Building the Kantorovich potential of five electrons on 9 sites of a triangular lattice

A finite lattice model has five electrons, at most two per site. Along two unit vectors at 60°, the sites are A (2,0), B (1,1), C (2,1), D (3,1), E (1,2), F (3,2), G (0,3), H (1,3), J (1,4):

   A
  B C D
   E   F
  G H
     J

The Coulomb pair energy 120/r is rounded to w = 120, 69, 60, 45, 40, 33 at squared distances r² = 1, 3, 4, 7, 9, 13. A pair on one site has w = 180. The mean occupations are ρ = A 1.2, B 1.55, C 0.7, D 0.35, E 0.5, F 0.2, G 0.2, H 0.2, J 0.1. A plan is a mixture of configurations (lists of occupied sites) with these means, and V is the least mean repulsion of any plan. No quantum state with these occupations has less.

The pair energies are
    A   B   C   D   E   F   G   H   J
A 180 120 120  69  69  45  45  45  33
B     180 120  60 120  45  69  60  40
C         180 120 120  69  60  69  45
D             180  69 120  45  60  45
E                 180  60 120 120  60
F                     180  45  69  60
G                         180 120  69
H                             180 120
J                                 180

Given any potential u on the sites, call a configuration's repulsion minus its sum of u its net energy. If c is the lowest of the 882 net energies, averaging gives V ≥ c + Σ u_i ρ_i. Start from the Hartree potential Σ_j w_ij ρ_j, rounded: u = A 575, B 627, C 602, D 407, E 533, F 309, G 355, H 362, J 247. The lowest is ABBDE, with c = 987 − 575 − 627 − 627 − 407 − 533 = −1782, so V ≥ −1782 + 2722.1 = 940.1.

If every lowest configuration has at most k electrons in a set S, but ρ(S) > k, raising u on S by δ gains δ(ρ(S) − k), until a fuller configuration ties. Each step scans many sets for an S with a large gain. It lists the configurations that are lowest, then one that ties with them soonest and its present net energy.
1. S = FGJ has ρ = 0.5 but gets none from ABBDE. ABBCG has 1 there, at 1023 − 575 − 627 − 627 − 602 − 355 = −1763, so δ = 19. Now u = (575, 627, 602, 407, 533, 328, 374, 362, 266), c = −1782, V ≥ 949.6.
2. S = ACDJ has ρ = 2.35 but gets 2 from ABBCG, ABBDE. AABDE has 3 there, at 945 − 575 − 575 − 627 − 407 − 533 = −1772, so δ = 10. Now u = (585, 627, 612, 417, 533, 328, 374, 362, 276), c = −1802, V ≥ 953.1.
3. S = CDFJ has ρ = 1.35 but gets 1 from AABDE, ABBCG, ABBDE. ABCEF has 2 there, at 888 − 585 − 627 − 612 − 533 − 328 = −1797, so δ = 5. Now u = (585, 627, 617, 422, 533, 333, 374, 362, 281), c = −1807, V ≥ 954.85.
4. S = HJ has ρ = 0.3 but gets none from AABDE, ABBCG, ABBDE, ABCEF. ABBCH has 1 there, at 1014 − 585 − 627 − 627 − 617 − 362 = −1804, so δ = 3. Now u = (585, 627, 617, 422, 533, 333, 374, 365, 284), c = −1807, V ≥ 955.75.
5. S = J has ρ = 0.1 but gets none from AABDE, ABBCG, ABBCH, ABBDE, ABCEF. ABBCJ has 1 there, at 938 − 585 − 627 − 627 − 617 − 284 = −1802, so δ = 5. Now u = (585, 627, 617, 422, 533, 333, 374, 365, 289), c = −1807, V ≥ 956.25.
6. S = DFGHJ has ρ = 1.05 but gets 1 from AABDE, ABBCG, ABBCH, ABBCJ, ABBDE, ABCEF. ABBDG has 2 there, at 837 − 585 − 627 − 627 − 422 − 374 = −1798, so δ = 9. Now u = (585, 627, 617, 431, 533, 342, 383, 374, 298), c = −1816, V ≥ 956.7.
7. S = CD has ρ = 1.05 but gets 1 from AABDE, ABBCG, ABBCH, ABBCJ, ABBDE, ABBDG, ABCEF, ABCFG. ABCCG has 2 there, at 1014 − 585 − 627 − 617 − 617 − 383 = −1815, so δ = 1. Now u = (585, 627, 618, 432, 533, 342, 383, 374, 298), c = −1817, V ≥ 956.75.

The lowest configurations can now be mixed into ρ, and such a plan attains the bound:
probability | configuration | repulsion | sum of u
0.2 | AABDE | 180 + 120 + 69 + 69 + 120 + 69 + 69 + 60 + 120 + 69 = 945 | 2762
0.2 | ABBCH | 120 + 120 + 120 + 45 + 180 + 120 + 60 + 120 + 60 + 69 = 1014 | 2831
0.2 | ABCEF | 120 + 120 + 69 + 45 + 120 + 120 + 45 + 120 + 69 + 60 = 888 | 2705
0.1 | ABBCG | 120 + 120 + 120 + 45 + 180 + 120 + 69 + 120 + 69 + 60 = 1023 | 2840
0.1 | ABBCJ | 120 + 120 + 120 + 33 + 180 + 120 + 40 + 120 + 40 + 45 = 938 | 2755
0.1 | ABBDE | 120 + 120 + 69 + 69 + 180 + 60 + 120 + 60 + 120 + 69 = 987 | 2804
0.05 | ABBDG | 120 + 120 + 69 + 45 + 180 + 60 + 69 + 60 + 69 + 45 = 837 | 2654
0.05 | ABCCG | 120 + 120 + 120 + 45 + 120 + 120 + 69 + 180 + 60 + 60 = 1014 | 2831
Hence V = 0.2·945 + 0.2·1014 + 0.2·888 + 0.1·1023 + 0.1·938 + 0.1·987 + 0.05·837 + 0.05·1014 = 956.75, which is 404.04 below the mean field, ½Σ_ij w_ij ρ_i ρ_j = 1360.79. Relative to that 404.04, the gap was 4.1% initially, 0.90% after step 2, 0.25% after step 4 and 0.012% after step 6.

Since c doesn't depend on ρ, the same u is a tangent bound for every other density:
charge moved | tangent bound | exact | an optimal plan
0.05 from G to B | 956.75 + 0.05·244 = 968.95 | 969.05 | 0.2 AABDE + 0.2 ABBCH + 0.15 ABBDE + 0.15 ABCEF + 0.1 ABBCG + 0.1 ABBCJ + 0.05 ABBCF + 0.05 ABCCG
0.2 from D to B | 956.75 + 0.2·195 = 995.75 | 1003.4 | 0.2 ABBCG + 0.2 ABBCH + 0.15 AABEF + 0.15 ABBDE + 0.1 ABBCE + 0.1 ABBCJ + 0.05 AABCE + 0.05 ABCEF
0.45 from C to D | 956.75 − 0.45·186 = 873.05 | 875.75 | 0.2 AABDE + 0.2 ABBDH + 0.2 ABCEF + 0.15 ABBDG + 0.1 ABBDE + 0.1 ABBDJ + 0.05 ABCDG
0.6 from B to F | 956.75 − 0.6·285 = 785.75 | 809.8 | 0.2 ABCFG + 0.2 ABCFH + 0.15 AABDE + 0.15 ABCEF + 0.15 ABDEF + 0.05 AACEF + 0.05 ABCDJ + 0.05 ABCFJ